Gap of a valence-bond solid of spin 3

An infinite chain repeats the sites A, B, of spins 3, 3. H = Σhᵢ has P(5) + P(6) on AB and 3P(3) + 2P(4) + P(5) + 3P(6) on BA, where P(J) projects two neighbours on total spin J. Bound the bulk gap Δ.

All bounds are rounded outwards (lower ones down, upper ones up). The percentage width comes from the printed bounds, as does the factor after “at least”, which is rounded down.

The ground state Ω has n = 2, 4 spin-½ singlets on AB, BA, which caps J at 4, 2, and is unique by the AKLT argument. With x = Sᵢ·Sᵢ₊₁:
AB: J = 0, 1, 2, 3, 4, 5, 6 has x = −12, −11, −9, −6, −2, 3, 9, so h = −(x + 12)(x + 11)(x + 9)(x + 6)(x + 2)(5x − 48)/3742200
BA: J = 0, 1, 2, 3, 4, 5, 6 has x = −12, −11, −9, −6, −2, 3, 9, so h = −(x + 12)(x + 11)(x + 9)(181x³ − 1999x² + 2811x + 3186)/3742200

Upper bounds. The single mode ΣuᵢSᵢᶻΩ is orthogonal to Ω. Sᵢᶻ raises a bond's total spin J by at most 1, so the bond costs K|uᵢ − uᵢ₊₁|², with K the product of the top J's probability, the mean squared matrix element and the first penalty. Correlations are ⟨SᵢᶻSⱼᶻ⟩ = (Sᵢ+1)(Sⱼ+1)/3 times −n/(n+2) for each bond between.
bond | J: probability | squared element | K | −n/(n+2)
AB | 0: 3/35, 1: 8/35, 2: 72/245, 3: 9/35, 4: 33/245 | 4 → 5: 10/9 | 22/147 | −1/2
BA | 0: 5/21, 1: 10/21, 2: 2/7 | 2 → 3: 2 | 12/7 | −2/3
For uᵢ = (−1)ⁱ a cell has energy 1096/147 and squared norm 112/3, so Δ ≤ 137/686. Optimizing a plane wave that alters Ω's matrix-product tensors on 1, 2 sites (22, 160 parameters, 0.07 s) gives Δ ≤ 0.0930, 0.0624 at a phase per cell of 0. On 1 site, waves with Sᶻ = 0, 1, 2 give 0.0930, 0.0930, 0.361.

On three sites the penalized spins of the two bonds overlap by 6j symbols. The lowest sectors of h₁ + h₂ with several states in which both bonds can be penalized:
sites | total spin | bond spins | overlaps | least nonzero level
ABA | 2 | 5 × 3,4,5 | [[√77/21,1/7,1/42]] | 1764E⁴ − 12348E³ + 28991E² − 26923E + 8514 = 0, E = 0.7344
ABA | 3 | 5,6 × 3,4,5,6 | [[√77/14,17√11/154,3/28,√143/924], [√91/42,3√13/154,√143/924,1/924]] | 0.3226
ABA | 4 | 5,6 × 3,4,5,6 | [[√455/42,13√429/462,23/84,√55/132], [√1001/66,√195/66,√55/132,1/132]] | 0.06457
ABA | 5 | 5,6 × 3,4,5,6 | [[0,2√11/11,1/2,√110/66], [√2002/66,3√10/22,√110/66,1/33]] | 0.5643
ABA | 6 | 5,6 × 3,4,5,6 | [[−√14/6,1/√22,2/3,2√33/33], [√462/33,3√6/11,2√33/33,1/11]] | 2178E⁴ − 23958E³ + 95011E² − 159531E + 94292 = 0, E = 1.381
ABA | 7 | 5,6 × 4,5,6 | [[−2√11/11,1/2,√187/22], [2√17/11,√187/22,5/22]] | 121E³ − 968E² + 2444E − 1896 = 0, E = 1.499
BAB has the same least levels as ABA.
Over all sectors, listed or not, the nonzero levels are at least 0.0645 on ABA and BAB. As H² ≥ Σ(hᵢ + hᵢ₊₁)² − Σhᵢ², and h² is at most its largest weight times h, H² ≥ γH holds with γ, set by BA, equal to 0.0645 + 0.0645 − 3, which is not positive.

Lower bounds. Let εₘ be the least nonzero level of m consecutive terms with open ends. Terms more than 1 apart commute, so their products are ≥ 0, and ‖h‖ ≤ 3. Squaring the block and adding its translates, as Knabe did, then gives Δ ≥ (mεₘ − 3)/(m − 1), which no length below makes positive. More flexibly, a semidefinite program makes Σᵢⱼhᵢhⱼ/(m − |i − j|) − γΣhᵢ/m + Y⊗1 − 1⊗Y ≥ 0 on the block, where Y acts on the excited states of m − 1 terms, within each total spin. Over all translates Y cancels and only distant products are missing, so H² ≥ γH and Δ ≥ γ.
m | largest matrix | εₘ ≥ | its total spin and sites | unknowns in Y | γ | seconds
2 | 7 | 0.0645 | 4, ABA | 6 | fails (≈ −1.3) | 0.06
3 | 33 | 0.0563 | 1, BABA | 182 | fails (≈ −0.15) | 0.4
4 | 189 | 0.0626 | 4, ABABA | 5784 | 0.0288 | 51

What mattered at m = 4. Each version of that inequality is limited by a worst block state (uncertified), whose products at distance 0, 1, … add up to about the best γ, in units of its energy. With Y = 0 it has 19, 31, 31, 19% of its energy on successive terms (averaged over degenerate states), whereas Y forces equal shares, on average over where the block starts.
version | % of its energy in the leading parts of h | products by distance | γ
Y = 0 | AB(5): 57, BA(3): 19, BA(4): 11, AB(6): 11, the rest: 2 | 1.497, −2.054, 0.260, 0.009 | none
no products beyond distance 1 | AB(5): 49, BA(3): 18, AB(6): 18, BA(4): 13, the rest: 2 | 1.498, −1.979 | none
full | AB(5): 63, BA(3): 17, AB(6): 11, BA(4): 8, the rest: 1 | 1.4256, −1.6772, 0.2708, 0.0096 | 0.0288

So 0.0288 ≤ Δ ≤ 0.0624, a width of 54% of the upper bound. The bound from the best explicit u above is too high by a factor of at least 3.2.